Completing the square for a three-term power-law potential in three dimensions

(a) A particle in three dimensions has H = −∇² + V with V = r⁴ − r² + 6/r² (ħ²/2m = 1). E₀ is its lowest energy. Bound E₀ from below by factorizing H, and from above by a trial state.
(b) As in (a), with V = r⁴ − 4r² + 6/r².

Bounds are rounded outwards (lower ones down, upper ones up). Gaps, and the percentages by which bounds miss, come from the rounded numbers as printed.

(a) The ground state has no node, so work among radial states. Here ∇²ψ = ψ″ + 2ψ′/r, with weight r².

For real W(r), integrating ‖ψ′ + Wψ‖² by parts gives H = A†A + U, with A = d/dr + W and U = V + div W − W², where div W = W′ + 2W/r (it is enough to treat ψ that vanish near r = 0). As A†A ≥ 0, E₀ ≥ inf U, and a number lies under U if the difference can be written with no negative term.

With W = ar², U = (1 − a²)r⁴ − r² + 4ar + 6/r², and inf U is largest near a = 0.768. For W = 2r²/3,
  div W = 8r/3 and W² = 4r⁴/9
  U = 5r⁴/9 − r² + 8r/3 + 6/r²
  r²(U − 27/4) = 5r⁶/9 − r⁴ + 8r³/3 − 27r²/4 + 6 = (r − 4/3)²(5r⁴/9 + 40r³/27 + 243r²/128 + 81r/16 + 27/8) + 223r⁴/3456 + 8r³/243 ≥ 0
so E₀ ≥ 27/4 = 6.75.

With W = br + a, U = r⁴ − (b² + 1)r² − 2abr + 3b − a² + 2a/r + 6/r², and inf U is largest near a = −3.97 and b = 3.64. For W = 57r/16 − 31/8,
  div W = 171/16 − 31/(4r) and W² = 3249r²/256 − 1767r/64 + 961/64
  U = r⁴ − 3505r²/256 + 1767r/64 − 277/64 − 31/(4r) + 6/r²
  r²(U − 141/16) = r⁶ − 3505r⁴/256 + 1767r³/64 − 841r²/64 − 31r/4 + 6 = (r − 1)²[r(r − 3/2)²(r + 5) + (527/256)(r − 29/17)² + 41/4352] + r²/256 + 3r/128 ≥ 0
so E₀ ≥ 141/16 > 8.812.

Upper bound. The mean energy of any trial state is at least E₀. The state ψ = r² e^(−ar²/2) has ⟨rⁿ⁺²⟩/⟨rⁿ⟩ = (n + 7)/(2a), and kinetic energy 11a/10. So ⟨H⟩ = 11a/10 + 63/(4a²) − 7/(2a) + 12a/5, which has a minimum near a = 1.92, and a = 2 gives E₀ ≤ 11/5 + 63/16 − 7/4 + 24/5 = 147/16 < 9.188.

A more flexible state does better. Take ψ = (1 + r²)φ with φ = r² e^(−5r²/4), so that ψ′/φ = −5r³/2 + 3r/2 + 2/r. Averaging over the normalized φ², ⟨rⁿ⁺²⟩/⟨rⁿ⟩ = (n + 7)/5, so ⟨1/r²⟩ = 1, ⟨r²⟩ = 7/5, ⟨r⁴⟩ = 63/25, ⟨r⁶⟩ = 693/125 and ⟨r⁸⟩ = 9009/625. Then
  norm = ⟨r⁴ + 2r² + 1⟩ = 63/25 + 14/5 + 1 = 158/25
  kinetic = ⟨25r⁶/4 − 15r⁴/2 − 31r²/4 + 6 + 4/r²⟩ = 693/20 − 189/10 − 217/20 + 6 + 4 = 149/10
  potential = ⟨r⁸ + r⁶ − r⁴ + 5r² + 12 + 6/r²⟩ = 9009/625 + 693/125 − 63/25 + 7 + 12 + 6 = 26524/625
and E₀ ≤ (149/10 + 26524/625)/(158/25) = 71673/7900 < 9.073.

So 8.812 ≤ E₀ ≤ 9.073, a gap of 6.0% of the zero-point energy (4.35). Numerically (uncertified) E₀ ≈ 9.0583. On the same scale the lower bounds 6.750 and 8.812 miss it by 53% and 5.7%, and the upper bounds 9.188 and 9.073 by 3.0% and 0.34%. In the numerical state, and for the last W, ⟨A†A⟩ makes up 15% of E₀ − 141/16 and ⟨U − 141/16⟩ the other 85%.

(b) With W = ar², U = (1 − a²)r⁴ − 4r² + 4ar + 6/r², and inf U is largest near a = 0.453. For W = r²/2,
  div W = 2r and W² = r⁴/4
  U = 3r⁴/4 − 4r² + 2r + 6/r²
  r²(U − 5/36) = 3r⁶/4 − 4r⁴ + 2r³ − 5r²/36 + 6 = (r − 5/3)²(3r⁴/4 + 5r³/2 + 9r²/4 + 23r/9 + 115/54) + 41/486 ≥ 0
so E₀ ≥ 5/36 > 0.13.

With W = br² + a/r, U = (1 − b²)r⁴ − 4r² + (4b − 2ab)r + (−a² + a + 6)/r², and inf U is largest near a = −1.99 and b = 0.796. For W = 4r²/5 − 59/(30r),
  div W = 16r/5 − 59/(30r²) and W² = 16r⁴/25 − 236r/75 + 3481/(900r²)
  U = 9r⁴/25 − 4r² + 476r/75 + 149/(900r²)
  r²(U − 57/25) = 9r⁶/25 − 4r⁴ + 476r³/75 − 57r²/25 + 149/900 = (r − 7/4)²[(r − 1/3)²(9r²/25 + 3r/2 + 107/400) + 45347r/617400 + 477/19600] + 589r³/246960 + 2783r²/940800 ≥ 0
so E₀ ≥ 57/25 = 2.28.

Upper bound. Take ψ = φ = r^(7/2) e^(−r²), so that ψ′/φ = 7/(2r) − 2r. Averaging over the normalized φ², ⟨rⁿ⁺²⟩/⟨rⁿ⟩ = (n + 10)/4, so ⟨1/r²⟩ = 1/2, ⟨r²⟩ = 5/2 and ⟨r⁴⟩ = 15/2. Then
  kinetic = ⟨4r² − 14 + 49/(4r²)⟩ = 10 − 14 + 49/8 = 17/8
  potential = ⟨r⁴ − 4r² + 6/r²⟩ = 15/2 − 10 + 3 = 1/2
and E₀ ≤ 17/8 + 1/2 = 21/8 < 2.63.

So 2.28 ≤ E₀ ≤ 2.63, a gap of 9.0% of the zero-point energy (3.90). Numerically (uncertified) E₀ ≈ 2.554. On the same scale the lower bounds 0.13 and 2.28 miss it by 62% and 7.0%, and the upper by 1.9%. In the numerical state, and for the last W, ⟨A†A⟩ makes up 2% of E₀ − 57/25 and ⟨U − 57/25⟩ the other 98%.